Spin-3/2 Ising model on the fcc lattice, with J₁, J₂, J₃, h and D

The infinite fcc lattice consists of the integer points (x, y, z) with x + y + z even, with metric R² = x² + y² + z². Each site has a doubled spin S = ±1 or ±3, and H = Σ J SᵢSⱼ + Σ D Sᵢ² − Σ h Sᵢ, counting each pair once, with couplings labelled by symmetry class.

class | R² | example | pairs per site
1 | 2 | (0,0,0) to (1,1,0) | 6
2 | 4 | (0,0,0) to (2,0,0) | 3
3 | 6 | (0,0,0) to (2,1,1) | 12

Bound the ground-state energy per site, E₀, for (J₁, J₂, J₃, h, D) = (4, −1, 2, 182, 22), (6, −1, −1, 108, −5), (12, 6, 1, 194, 32) and (12, 7, 4, 508, 2).

With spatial averages M = ⟨S⟩, Q = ⟨S²⟩ and C = ⟨SᵢSⱼ⟩, the energy per site is E = 6J₁C₁ + 3J₂C₂ + 12J₃C₃ − hM + DQ. An inequality that holds in every state of a small cluster can be averaged over all the cluster's symmetry images. That makes it a linear constraint on these moments in any configuration, periodic or not. Below, a, b, c, … are the values on a cluster's sites, in order, and brackets give the classes of their pairs. Each step adds a constraint that the last optimum violates, and minimizes E again. The steps were picked from a wider search, with the final certificate known.

For (4, −1, 2, 182, 22), E = −182M + 22Q + 24C₁ − 3C₂ + 24C₃. Term by term, E ≥ −983 at the moments (M, Q, C₁, C₂, C₃) = (3, 1, −9, 9, −9).
On the site a (0,0,0), ⟨(a−2)²⟩ = 4 − 4M + Q ≥ 1, as the sum is odd, so L₁ = 3 − 4M + Q ≥ 0. It was −8 at the last optimum; now linear programming gives E ≥ −807 at (3, 9, −9, 9, −9).
On (0,0,0), (2,1,1) [in class 3], (a+b−3)² ≥ 1 gives L₂ = 4 − 6M + Q + C₃ ≥ 0. It was −14; now E ≥ −471 at (3, 9, −9, 9, 5).
On (0,0,0), (1,1,0) [in class 1], (a+b−1)² ≥ 1 gives L₃ = −2M + Q + C₁ ≥ 0. It was −6; now E ≥ −1051/3 at (2/3, 9, −23/3, 9, −9).
On the sites of L₂, (a+b−1)² ≥ 1 gives L₄ = −2M + Q + C₃ ≥ 0. It was −4/3; now E ≥ −347 at (1, 9, −7, 9, −7).
On the tetrahedron a (0,−1,−1), b (2,0,0), c (1,1,0), d (1,0,1) [bc, bd, cd in class 1; ab, ac, ad in 3], ⟨(a+b+c+d−5)²⟩ = 25 − 40M + 4Q + 6C₁ + 6C₃ ≥ 1, so L₅ = 12 − 20M + 2Q + 3C₁ + 3C₃ ≥ 0. It was −32; now E ≥ −139 at (1, 1, 1, 9, 1).
On (0,0,0), (2,0,0) [in class 2], (a−b+1)² ≥ 1 gives L₆ = Q − C₂ ≥ 0. It was −8; now E ≥ −135 at (3, 9, 1, 9, 9).
On the regular tetrahedron a (0,0,0), b (1,1,0), c (1,0,1), d (0,1,1) [all pairs in class 1], ⟨(a+b+c+d−7)²⟩ = 49 − 56M + 4Q + 12C₁ ≥ 1, so L₇ = 12 − 14M + Q + 3C₁ ≥ 0. It was −18; now E ≥ −124 at (5/2, 9, 14/3, 9, 2).
On (0,0,0), (2,0,0), (0,1,1) [ac in 1; ab in 2; bc in 3], (b+c−a−2)² ≥ 1 gives L₈ = 3 − 4M + 3Q − 2C₁ − 2C₂ + 2C₃ ≥ 0. It was −10/3; now E ≥ −120 at (3/2, 3, 2, 3, 2).
The certificate is E + 120 = (1/2)L₁ + (3/2)L₂ + (13/2)L₅ + (5/2)L₇ + (3/2)L₈, in which no term is negative. From above, a search of periodic cells suggests S = +3 at (0,0,0); otherwise S = +1, with periods (2,0,0), (0,2,0), (0,0,2) (4-site cell). Per cell SᵢSⱼ sums to 48 over 24, 36 over 12 and 96 over 48 pairs, which matches the optimum, so E₀ = −120.
Relative to the ordering energy (a uniformly random configuration’s energy minus this one’s), 110 + 120 = 230, the gap went 375%, 299%, 153%, 100.1%, 99%, 8.3%, 6.5%, 1.7%, 0, and dropping one constraint reopens it to 1.3% (L₂), 49% (L₅), 6.5% (L₇) or 1.7% (L₈). Dropping just L₁ costs nothing. As C₁ = 2 + (4/3)L₁ − (5/2)L₂ + (5/6)L₅ − (1/2)L₇, any configuration within ε of E₀ has 2 − (5/3)ε ≤ C₁ ≤ 2 + (8/3)ε.

For (6, −1, −1, 108, −5), E = −108M − 5Q + 36C₁ − 3C₂ − 12C₃. With L₁ to L₈, E ≥ −3204/7 at (−3/7, 9, −9, 9, 9).
On the sites of L₇, ⟨(a+b+c+d−5)²⟩ = 25 − 40M + 4Q + 12C₁ ≥ 1, so L₉ = 6 − 10M + Q + 3C₁ ≥ 0. It was −54/7; now E ≥ −1872/5 at (−6/5, 9, −9, 9, 9).
On the rectangle a (0,0,0), b (2,0,0), c (0,1,1), d (2,1,1) [ac, bd in 1; ab, cd in 2; ad, bc in 3], ⟨(b+d−a−c+1)²⟩ = 1 + 4Q + 4C₁ − 4C₂ − 4C₃ ≥ 1, so L₁₀ = Q + C₁ − C₂ − C₃ ≥ 0. It was −18; now E ≥ −1602/5 at (−6/5, 9, −9, −9, 9).
On the tetrahedron a (0,−1,−1), b (2,0,0), c (1,1,0), d (1,0,1), add these lines, whose means follow the arrows:
  3a − 3(b + c + d) → −6M
  bc + bd + cd → 3C₁
  −(ab + ac + ad) → −3C₃
Over 4⁴ states the least sum is −18, so L₁₁ = 6 − 2M + C₁ − C₃ ≥ 0. It was −48/5; now E ≥ −261 at (3/2, 9, 0, 6, 3).
The certificate is E + 261 = (5/2)L₇ + (11/2)L₉ + 3L₁₀ + 9L₁₁ + 16(9 − Q). Take S = −3 where 2x + z ≡ 0 mod 4; otherwise S = +3 (4-site cell). Per cell SᵢSⱼ sums to 0 over 24, 72 over 12 and 144 over 48 pairs, which matches the optimum, so E₀ = −261.
Relative to the ordering energy, −25 + 261 = 236, the gap went 83%, 48%, 25%, 0, and dropping one constraint reopens it to 6.4% (L₇), 18% (L₉), 3.8% (L₁₀) or 25% (L₁₁). For general couplings the multipliers are (h − 20J₁ − 6J₂ − 16J₃)/4 on L₇, (28J₁ + 6J₂ + 32J₃ − h)/4 on L₉, −3J₂ on L₁₀, 3J₂ − 12J₃ on L₁₁ and 2J₁ − 3J₂ + 4J₃ − D on (9 − Q). Varying h alone, the proof holds for 98 ≤ h ≤ 130.

For (12, 6, 1, 194, 32), E = −194M + 32Q + 72C₁ + 18C₂ + 12C₃. With L₁ to L₁₁, E ≥ −435 at (−3/2, 6, −9, −9, −9).
On the sites of L₇, ⟨(a+b+c+d−3)²⟩ = 9 − 24M + 4Q + 12C₁ ≥ 1, so L₁₂ = 2 − 6M + Q + 3C₁ ≥ 0. It was −10; now E ≥ −240 at (1, 1, 1, −9, 1).
On the sites of L₆, (a+b−1)² ≥ 1 gives L₁₃ = −2M + Q + C₂ ≥ 0. It was −10; now E ≥ −670/3 at (−2/3, 23/3, −41/9, −9, −9).
On the tetrahedron a (2,1,−1), b (0,0,0), c (0,2,0), d (2,1,1) [ad, bc in 2; ab, ac, bd, cd in 3], ⟨(a+b+c+d−3)²⟩ = 9 − 24M + 4Q + 4C₂ + 8C₃ ≥ 1, so L₁₄ = 2 − 6M + Q + C₂ + 2C₃ ≥ 0. It was −40/3; now E ≥ −150 at (0, 9, −11/3, −9, −1).
On the square a (1,−1,0), b (0,0,0), c (2,0,0), d (1,1,0) [ab, ac, bd, cd in 1; ad, bc in 2], ⟨(a+b+c+d−3)²⟩ = 9 − 24M + 4Q + 8C₁ + 4C₂ ≥ 1, so L₁₅ = 2 − 6M + Q + 2C₁ + C₂ ≥ 0. It was −16/3; now E ≥ −338/3 at (−8/3, 9, −9, −9, −9).
On a (1,0,−1), b (1,−1,0), c (0,0,0), d (2,0,0), e (1,1,0), f (0,−1,1), g (1,0,1), k (0,1,1) [ab, ac, ad, ae, bc, bd, bf, bg, ce, cf, cg, ck, de, dg, eg, ek, fg, gk in 1; ag, be, cd, fk in 2; af, ak, bk, df, dk, ef in 3], ⟨(a+b+c+d+e+f+g+k−5)²⟩ = 25 − 80M + 8Q + 36C₁ + 8C₂ + 12C₃ ≥ 1, so L₁₆ = 6 − 20M + 2Q + 9C₁ + 2C₂ + 3C₃ ≥ 0. It was −146/3; now E ≥ −125/2 at (3/4, 1, 1/2, 1/2, 1/2).
The certificate is E + 125/2 = 2L₄ + 12L₁₂ + (25/8)L₁₄ + (99/8)L₁₅ + (5/4)L₁₆. Take S = −1 at (0,0,0); otherwise S = +1, with periods (2,2,0), (2,0,2), (0,2,2) (8-site cell). Per cell SᵢSⱼ sums to 24 over 48, 12 over 24 and 48 over 96 pairs, which matches the optimum, so E₀ = −125/2.
Relative to the ordering energy, 160 + 125/2 = 445/2, the gap went 167%, 80%, 72%, 39%, 23%, 0, and dropping one constraint reopens it to 1.8% (L₁₂), 0.56% (L₁₄), 1.9% (L₁₅) or 23% (L₁₆). Dropping just L₄ costs nothing. The simpler choice of S = −1 where 3x + 5y − z ≡ 0 mod 12; otherwise S = +1 (6-site cell) has moments (2/3, 1, 1/3, 1/3, 5/9), so the certificate's nonzero terms are L₄ = 2/9 and L₁₄ = 4/9, and it lies 2·(2/9) + (25/8)·(4/9) = 11/6 above the lower bound.

For (12, 7, 4, 508, 2), E = −508M + 2Q + 72C₁ + 21C₂ + 48C₃. With L₁ to L₁₆, E ≥ −825 at (3, 9, 7, −3, 5).
On a (1,2,−1), b (0,0,0), c (2,0,0), d (1,1,0), e (0,1,1), f (2,1,1), add:
  −9(a + b + c + d + e + f) → −54M
  ad + bd + be + cd + cf + de + df → 7C₁
  bc + ef → 2C₂
  ab + ac + ae + af + bf + ce → 6C₃
Over 4⁶ states the least sum is −63, so L₁₇ = 63 − 54M + 7C₁ + 2C₂ + 6C₃ ≥ 0. It was −26; now E ≥ −5501/9 at (17/9, 9, 25/9, −47/9, 5).
On a (1,0,−1), b (1,−1,0), c (0,0,0), d (2,0,0), e (1,1,0), f (1,0,1), g (0,1,1), add:
  −12(a + b + c + d + e + f + g) → −84M
  ab + ac + ad + ae + bc + bd + bf + ce + cf + cg + de + df + ef + eg + fg → 15C₁
  af + be + cd → 3C₂
  ag + bg + dg → 3C₃
Over 4⁷ states the least sum is −99, so L₁₈ = 33 − 28M + 5C₁ + C₂ + C₃ ≥ 0. It was −56/9; now E ≥ −171301/291 at (340/291, 9, 265/291, −1655/291, 247/291).
On the sites of L₁₆, ⟨(a+b+c+d+e+f+g+k−11)²⟩ = 121 − 176M + 8Q + 36C₁ + 8C₂ + 12C₃ ≥ 1, so L₁₉ = 30 − 44M + 2Q + 9C₁ + 2C₂ + 3C₃ ≥ 0. It was −392/97; now E ≥ −69945/119 at (186/119, 9, 345/119, −699/119, 15/7).
On a (0,0,0), b (2,0,0), c (1,1,0), d (0,−1,1), e (2,−1,1), f (1,1,2), add:
  −9(a + b + c + d + e + f) → −54M
  ac + ad + bc + be → 4C₁
  ab + cf + de → 3C₂
  ae + af + bd + bf + cd + ce + df + ef → 8C₃
Over 4⁶ states the least sum is −63, so L₂₀ = 63 − 54M + 4C₁ + 3C₂ + 8C₃ ≥ 0. It was −72/7; now E ≥ −9695/17 at (26/17, 9, 23/17, 35/17, 1).
The certificate is E + 9695/17 = (214/51)L₁₇ + (623/153)L₁₈ + (263/153)L₁₉ + (260/153)L₂₀ + (220/153)(9 − Q). Take S = −3 at (0,0,0); otherwise S = +3, with periods (1,0,1), (1,2,−1), (−1,2,1) (4-site cell). Per cell SᵢSⱼ sums to 36 over 24, 0 over 12 and 72 over 48 pairs, and the moments are (3/2, 9, 3/2, 0, 3/2), so −9695/17 ≤ E₀ ≤ −564. The gap, (214/51)·(3/2) = 107/17, comes from L₁₇ = 3/2. The search did not close it.
Relative to the ordering energy, 10 + 564 = 574, the gap went 45%, 8.2%, 4.3%, 4.1%, 1.1%, and dropping one constraint widens it to 3.9% (L₁₇), 5.0% (L₁₈), 2.8% (L₁₉) or 4.1% (L₂₀). The simpler choice of S = +3 where x + y − z ≡ 0 mod 4; otherwise S = +1 (2-site cell) has moments (2, 5, 4, 3, 4), so the certificate's nonzero terms are L₁₇ = 13, L₁₈ = 4, L₁₉ = 6, L₂₀ = 12 and 9 − Q = 4, and it lies (214/51)·13 + (623/153)·4 + (263/153)·6 + (260/153)·12 + (220/153)·4 = 1824/17 above the lower bound.

The searches whose results were kept took 2 s.